Glauber dynamics of the three-state Potts model on the star lattice 3.12.12

Every site of the star lattice 3.12.12 (each site has 2 triangle bonds and 1 linking bond) has a colour a, b or c. A configuration's weight has a factor 4 per triangle bond with equal colours and 3/5 per linking bond with equal colours. At rate 1 each site is redrawn given the rest. Bound the generator's least nonzero decay rate Δ, for all large periodic systems whose sides are multiples of 6 cells.

All bounds and ranges are rounded outwards (lower limits down, upper ones up). The percentage width comes from the printed bounds.

Dobrushin's bound. A one-site difference between two coupled copies heals at rate 1. It spreads to a neighbour no faster than its influence, the total variation by which it changes that neighbour's law. So Δ ≥ 1 − Σ influence. Throughout, outside neighbours are treated as independent, even if shared or adjacent, which only adds cases. A site's law, as one neighbour (the partner) changes, with one row for each value of its odds, up to symmetry:
other neighbours | odds a:b:c without the partner | odds if the partner is a, b, c | influence
triangle bond:
triangle a, linking b | 20:3:5 | 80:3:5, 20:12:5, 20:3:20 | 210/473
triangle a, linking a | 12:5:5 | 48:5:5, 12:20:5, 12:5:20 | 540/1073
linking bond:
triangle ab | 4:4:1 | 12:20:5, 20:12:5, 20:20:3 | 8/37
triangle aa | 16:1:1 | 48:5:5, 80:3:5, 80:5:3 | 26/319
With the largest influences rounded up, 1 − (2·0.5033 + 1·8/37) is about −0.22, so it fails.

Pairs. Minus the generator is a sum H of projectors hₓ = 1 − (conditional average over site x), which commute unless adjacent, so H² ≥ H + Σ{h,h′} over bonds. Also {h,h′} ≥ −c(h + h′), with c the two sites' maximal correlation given the rest. The largest distinct values:
bond | their odds without each other | joint weights | c²
triangle | 12:5:5, 12:5:5 | [[576,60,60], [60,100,25], [60,25,100]] | 0.2533
linking | 4:4:1, 4:4:1 | [[48,80,20], [80,48,20], [20,20,3]] | 64/1369
So the largest c on each bond equals the largest influence, and this gains nothing on Dobrushin.

Clusters. A semidefinite program shares the products in H² among the bonds and the connected sets of k sites, so that each set's Σb{h,h′} + Σah is ≥ 0 for every boundary. Then Δ ≥ 1 − Σa, summed over the sets that contain a site.
k | shapes | boundary cases | Δ ≥ (each a constant) | Δ ≥ (each a depends on the neighbours) | unknowns in the latter | seconds
2 | 2 | 66 | fails (≈ −0.22) | fails (≈ −0.050) | 45 | 0.06
3 | 2 | 238 | fails (≈ −0.032) | 0.0679 | 139 | 3
Without the positive products of non-neighbours, k = 3 gives 0.0597.

Upper bound. Δ ≤ ⟨H²⟩/⟨H⟩ for any test function. Take Σεₓuₓ, with u = 1, 0, 0 on a, b, c and ε changing sign across linking bonds only. With dₓ = hₓuₓ, the ratio is 1 + 2Σ_bonds Re(ε*ε′)⟨dd′⟩/Σ_sites |ε|²⟨d²⟩. Each average lies between its extremes over all boundary conditions of a surrounding patch:
patch | ⟨d²⟩ | ⟨dd′⟩ triangle | ⟨dd′⟩ linking | Δ ≤
6 sites (0.01 s) | 0.068 to 0.102 | −0.0417 to −0.0252 | 0.00477 to 0.00712 | 0.460
10 sites (0.03 s) | 0.0851 to 0.0969 | −0.0395 to −0.0333 | 0.00499 to 0.00692 | 0.262
12 sites (0.2 s) | 0.0893 to 0.0961 | −0.0391 to −0.0355 | 0.00522 to 0.00677 | 0.207
Per cell, the last is 1 + (−12·0.0355 − 6·0.00522)/(6·0.0961). So 0.0679 ≤ Δ ≤ 0.207, a width of 67% of the upper bound.